The order of 3 forms of BH₂N, by two-sided energy bounds

A. H₂NB is planar (yz), with N–B in that order along the twofold axis z. It has N–H = 1.02 Å, N–B = 1.38 Å and ∠HNB = 123°. Its state is the lowest ¹A₁ in C₂v, from 4a₁² 1b₂² 1b₁² 5a₁².
B. H₂NB is planar (yz), with N–B in that order along the twofold axis z. It has N–H = 1.02 Å, N–B = 1.37 Å and ∠HNB = 124°. Its state is the lowest ³B₂ in C₂v, from 4a₁² 1b₂² 1b₁² 5a₁¹ 2b₂¹.
C. Iminoborane, HBNH, is linear, in the order H–B–N–H′ along z. It has B–H = 1.18 Å, B–N = 1.24 Å and N–H′ = 1.00 Å. Its state is the lowest ¹A₁ in C₂v, from 4σ² 5σ² 1π⁴.

At each geometry Ĥ is the Coulomb Hamiltonian of 8 electrons (6 more are frozen) in 9 orbitals: the highest occupied orbitals of restricted Hartree–Fock in cc-pVTZ, and the virtual combinations that complete the STO-3G space by largest overlap. Its rounded integrals define a finite-basis problem, not the continuum one. Bound the energy differences, in mEh, from k Lanczos steps on each Hartree–Fock (HF) determinant. Bounds are rounded outwards. Widths are taken from the printed bounds; other table entries, intermediate steps and diagnostics use unrounded values.

As exceptions, Ritz differences, bounds on differences and percentages based on them come from bounds that are already rounded. The percentage after “at least” is rounded down.

Count each spectrum from its own HF energy (−80.274 Eh for A), so that the first Lanczos element is a₁ = 0. Later diagonal elements are a_k, and off-diagonal ones b_k. β is the second level rounded down, proved by an untimed Cholesky factorization of the whole matrix with its lowest state lifted. Percentages are the largest uncertified weights of excitations.
form | HF energy | states | second level | β | largest part of b₁² | b₁ | a₂ | b₂
A | 0 | 1408 | 77% 1b₁ → 2b₁ | 344 | 14% 1b₂² → 3b₂² | 334.90 | 1905.79 | 792.20
B | 45.18601 | 1912 | 88% 1b₁ → 2b₁ | 284 | 17% 1b₂² → 3b₂² | 312.15 | 1999.90 | 666.15
C | −51.42445 | 1436 | 93% 1π → 2π | 281 | 35% 1π² → 2π² | 391.60 | 1996.03 | 948.43

The lowest Ritz value U is an upper bound, and Temple's U − σ²/(β − U) a lower one. Lehmann's, the best from the same moments, is the lowest level after adding the diagonal element that makes β an eigenvalue. Take k = 2. For C, U = 1996.03/2 − √(1996.03²/4 + 391.60²) ≈ −74.08, with the residual σ = 948.43×74.08/√(391.60² + 74.08²) = 176.29, so Temple gives −74.08 − 176.29²/355.08 ≈ −161.7. Lehmann's extra element is 281 + 948.43²/(1996.03 − 281 + 391.60²/281) = 678.9, which gives −145.9. For A, U = 1905.79/2 − √(1905.79²/4 + 334.90²) ≈ −57.14, with the residual σ = 792.20×57.14/√(334.90² + 57.14²) = 133.24, so Temple gives −57.14 − 133.24²/401.14 ≈ −101.4. Lehmann's extra element is 344 + 792.20²/(1905.79 − 344 + 334.90²/344) = 676.4, which gives −94.6.

To enclose the difference between A and C (uncertified, 69.93), start from that of the HF energies, add a bound on the first one's correlation energy, and subtract the opposite bound on the second's. The correlation energies shown use Lehmann's bound:
k | ms | correlation, C | correlation, A | Ritz difference (no bound) | Temple | Lehmann | width/difference
1 | 4 | [−545.8, 0] | [−326.1, 0] | 51.4 | [−274.7, 597.3] | [−274.7, 597.3] | 12
2 | 8 | [−145.9, −74.0] | [−94.6, −57.1] | 68.3 | [24.0, 156.1] | [30.8, 140.3] | 1.6
3 | 12 | [−104.0, −84.9] | [−77.5, −64.8] | 71.52 | [49.3, 99.6] | [58.8, 90.7] | 0.46
4 | 16 | [−94.3, −88.0] | [−73.8, −68.5] | 70.92 | [58.3, 81.4] | [65.6, 77.3] | 0.17
6 | 23 | [−90.35, −89.51] | [−71.74, −70.75] | 70.18 | [67.45, 71.75] | [69.19, 71.03] | 0.026
8 | 32 | [−89.92, −89.76] | [−71.38, −71.22] | 69.96 | [69.54, 70.32] | [69.80, 70.13] | 0.0047
10 | 42 | [−89.839, −89.816] | [−71.327, −71.303] | 69.94 | [69.878, 69.984] | [69.913, 69.961] | 0.00069

Against the uncertified −89.82 and −71.32, the printed upper bounds at k = 4 are off by 1.82 and 2.82, which cancel to 1 in their difference. In the enclosure they add, along with Lehmann's 4.48 and 2.48, to 11.6 before its own rounding. The first row to prove that A lies above C is k = 2. Correlation within this space raises the difference by at least 35%.

form | largest weights (uncertified) | correlation, k = 10 | above C | kJ/mol | CCSD(T), kJ/mol
A | 94% RHF and 1.6% 5a₁² → 2b₂² | [−71.327, −71.303] | [69.913, 69.961] | [183.55, 183.69] | 157.6
B | 96% ROHF | [−55.082, −55.070] | [131.344, 131.380] | [344.84, 344.94] | 355.7
C | 94% RHF and 3.2% 1π² → 2π² | [−89.839, −89.816] | 0 | 0 | 0

No other symmetry of the same spin in this space falls below these bounds. The last column, uncertified, correlates the valence electrons in all of cc-pVTZ. It puts A 14% below the middle of its interval, an effect of the small space that the bounds do not cover.